A renormalized lower bound for the spin-1 Heisenberg chain with rhombic anisotropy and a Dzyaloshinskii–Moriya term

Each site n ∈ ℤ has a spin Sₙ of length 1 (ħ = 1), and

H = Σₙ [Sₙ·Sₙ₊₁ − [(Sˣₙ)² − (Sʸₙ)²] + 0.5 (SᶻₙSˣₙ₊₁ − SˣₙSᶻₙ₊₁)].

Bound the ground-state energy per site, e, by consistent marginals that a matrix-product tensor compresses.

Bounds are rounded outwards (lower ones down, upper ones up). Gaps come from the printed numbers.

Turning every second spin by π about y makes the summand −SˣₙSˣₙ₊₁ + SʸₙSʸₙ₊₁ − SᶻₙSᶻₙ₊₁ − (Sˣₙ)² + (Sʸₙ)² − 0.5 SᶻₙSˣₙ₊₁ + 0.5 SˣₙSᶻₙ₊₁, and all below is in that frame. Take the matrix-product state with A(+) = [[−8, 4], [4, −3]], A(0) = [[9, 0], [0, −2]] and A(−) = [[−8, −4], [−4, −3]]. On the entries 11, 12, 22 of a symmetric M, its transfer map M → ΣAMAᵀ is [[209, 0, 32], [0, 62, 0], [32, 0, 22]], with leading eigenvalue (231 + √39065)/2 ≈ 214.32. Contracting with the fixed point [[0.857, 0], [0, 0.143]] (shown rounded) on both sides gives ⟨SˣₙSˣₙ₊₁⟩ = 0.878690, ⟨SʸₙSʸₙ₊₁⟩ = −0.118086, ⟨SᶻₙSᶻₙ₊₁⟩ = 0.195866, ⟨(Sˣₙ)²⟩ = 0.951654, ⟨(Sʸₙ)²⟩ = 0.416600, ⟨SᶻₙSˣₙ₊₁⟩ = 0.000000 and ⟨SˣₙSᶻₙ₊₁⟩ = 0.000000, so e ≤ −1.7276. Bond dimension χ = 48 gives e ≤ −1.8129. The best product state found has −1.5625, which puts the correlation energy at about 0.2504. Gaps to −1.8129, in brackets below, are fractions of that.

Minimizing the energy over density matrices of a window whose left and right marginals agree gives e ≥ −2.351 on 2 sites (215%), −1.954 on 3 (56%), −1.887 on 4 (30%) and −1.857 on 5 (18%), the last in 11 s.

Beyond four sites, keep only ω = (1⊗W⊗1)ρ(1⊗W⊗1)ᵀ, of side 9χ², where W sends the inner spins to the product of their matrices: ++ → [[80, −44], [−44, 25]], +0 → [[−72, −8], [36, 6]], +− → [[48, 20], [−20, −7]], 0+ → [[−72, 36], [−8, 6]], 00 → [[81, 0], [0, 4]], 0− → [[−72, −36], [8, 6]], −+ → [[48, −20], [20, −7]], −0 → [[−72, 8], [−36, 6]], −− → [[80, 44], [44, 25]], and so on. If R and L multiply in one more spin's matrix on the right and on the left, the next length's ω′ ⪰ 0 has tr_right ω′ = (1⊗R)ω(1⊗R)ᵀ and tr_left ω′ = (L⊗1)ω(L⊗1)ᵀ. The true state meets all these conditions whatever the tensor, so each entry below is a lower bound on e. A column ends when it stalls, closes the gap or grows costly.

sites | side of ρ | the tensor above | a χ = 3 tensor with energy −1.793
6 | 729 | −1.850 (15%), 0.3 s | −1.845 (13%), 1 s
8 | 6561 | −1.842 (12%), 0.3 s | −1.832 (7.6%), 3 s
12 | 3¹² | −1.840 (11%), 0.5 s | −1.8210 (3.2%), 8 s
16 | 3¹⁶ | −1.840 (11%), 0.8 s | −1.8191 (2.5%), 11 s
24 | 3²⁴ | not run | −1.8180 (2.0%), 19 s

Compression leaves a gap of 0.0051 at best in this table, 8.6 times smaller than the 0.0441 of five full sites. A random χ = 2 tensor gives −1.862 (20%) on 12 sites. Altogether −1.8180 ≤ e ≤ −1.8129. The lower bound comes from the table's entry for 24 sites and χ = 3, and the upper from the state with χ = 48, by separate certificates that are not printed.

uncertified mean, in the turned frame | optimum on 24 sites, χ = 3 | a trial state of large χ
SˣₙSˣₙ₊₁ | 0.5771 | 0.5773
SʸₙSʸₙ₊₁ | −0.1553 | −0.1497
SᶻₙSᶻₙ₊₁ | 0.3699 | 0.3643
(Sˣₙ)² | 0.8700 | 0.8733
(Sʸₙ)² | 0.3634 | 0.3582
SᶻₙSˣₙ₊₁ | 0.2092 | 0.2067
SˣₙSᶻₙ₊₁ | −0.2092 | −0.2067